A spin glass with local fields on the square lattice, repeating every 25 sites

The infinite square lattice consists of the integer points (x, y), with metric R² = x² + y². Spins σ = ±1 have H = −Σ J σσ′ − Σ η σ, with bonds on the pairs at R² = 1. The couplings have periods (5,0) and (0,5). Counting x from 0 along each row, the rows y = 0 to 4 of a cell are abcde, fghij, klmno, pqrst, uvwxy. Two letters name a bond, which may cross into the next cell. Unless listed, J = 1 and η = 0.

Sample 1: J = −1 on af, bc, gh, hm, rs, st; η = −1 on g, j, s, v; η = 1 on a, q; η = 2 on e.
Sample 2: J = −1 on de, ko, no, pq; η = −1 on e; η = 1 on c, q; η = −2 on b, p, u; η = 2 on n, o, s.
Sample 3: J = −1 on bc, bv, mr, st; η = −1 on g, m, x; η = 1 on t; η = −2 on h; η = 2 on p.
Sample 4: J = −1 on di, hi, in, pu, st, ty; η = −1 on e, j; η = 1 on d, k, p; η = −2 on b, m, u; η = 2 on h, l, v, x, y.

Bound each sample's ground-state energy per cell, E₀, over all configurations of the infinite lattice.

Per cell, E = −S + 2W, where S is the sum of the strengths |J| and |η|, and W is that sum over the broken (positive) terms. A loop with a negative product of J, or a path [a…b] with a negative product of J and its two end fields, must break one of these terms. If such loops and paths are weighted so that those through each term add to at most its strength, their total weight is at most W. Those tried here repeat no letter, paths have at most 6 terms, and loops must close in the infinite lattice.

Sample 1 has S = 58. Its shortest candidates have 3 terms ([ej], [qv]), and the best weights give W ≥ 2. Breaking ej, qv in every cell would pay for these, but gives abgf no break. Allowing up to 4, 5, 6, 8 terms (15, 31, 106, 190 candidates) gives 8, 8, 26/3, 9.
The certificate puts weight 1 on hinm, nots; 1/2 on [ej], [qv], aejf, rsxw, [auv], [glq], [eyxs], [edij], bghcwv, [abcde], [glmrs], abcwrqvu, aeyxdijf, bghcdxwv. So E₀ ≥ −58 + 2·9 = −40.
Setting σ = −1 only on h, s breaks af, bc, ch, hi, ns, sx, g, j, v (a single letter is a field), so W = 9 and E₀ = −40. The shortest loops and paths proved 22% of W. A ground state can break terms with spare strength only at zero density, and here these are fg, fk, jo, kl, ko, kp, lm, lq, mr, pq, pt, pu, qr, ty, uy.

Sample 2 has S = 65. Its shortest candidates have 3 terms ([bc], [no]), and the best weights give W ≥ 2. Breaking bc, no in every cell would pay for these, but gives deji no break. Allowing up to 4, 5, 6 terms (16, 43, 134 candidates) gives 7, 9, 10.
The certificate puts weight 1 on [bc], [no], deyx, fjok, klqp, [bvq], [otp], [ejin], [styu], [srwvu]. So E₀ ≥ −65 + 2·10 = −45.
Setting σ = +1 only on o breaks de, jo, ot, pq, c, n, q, s, so W = 10 and E₀ = −45. The shortest loops and paths proved 20% of W. Strength is spare on ab, ae, af, au, bg, cd, ch, cw, di, fg, gh, gl, hi, hm, lm, mn, mr, ns, pu, qr, sx, wx, p.

Sample 3 has S = 58. Its shortest candidates have 4 terms ([tyx], abvu, bchg, lmrq, mnsr, nots, styx), and the best weights give W ≥ 5. Breaking ab, bc, mr, no, ty in every cell would pay for these, but gives [glqp] no break. Allowing up to 5, 6 terms (19, 76 candidates) gives 13/2, 7.
The certificate puts weight 1 on abvu, bchg, mnsr, styx, [gfkp], [mlqp], [hijot]. So E₀ ≥ −58 + 2·7 = −44.
Setting σ = −1 on the whole cell breaks bc, bv, mr, st, p, t, so W = 7 and E₀ = −44. The shortest loops and paths proved 71% of W.

Sample 4 has S = 71. Its shortest candidates have 3 terms ([bv], [de], [ey], [hm], [lm], [uv], [uy]), and the best weights give W ≥ 6. Breaking bv, hm, lm, uv, uy, e in every cell would pay for these, but gives deji no break. Allowing up to 4, 5 terms (26, 97 candidates) gives 11, 12.
The certificate puts weight 1 on [bv], [hm], [lm], [uy], deji, nots, pqvu, [bcd], [eyx], [pty], [jfgl], [kfau]. So E₀ ≥ −71 + 2·12 = −47.
Setting σ = −1 only on i, u breaks au, ij, st, ty, uv, uy, b, e, j, m, so W = 12 and E₀ = −47. The shortest loops and paths proved 50% of W.

All this took 1 s.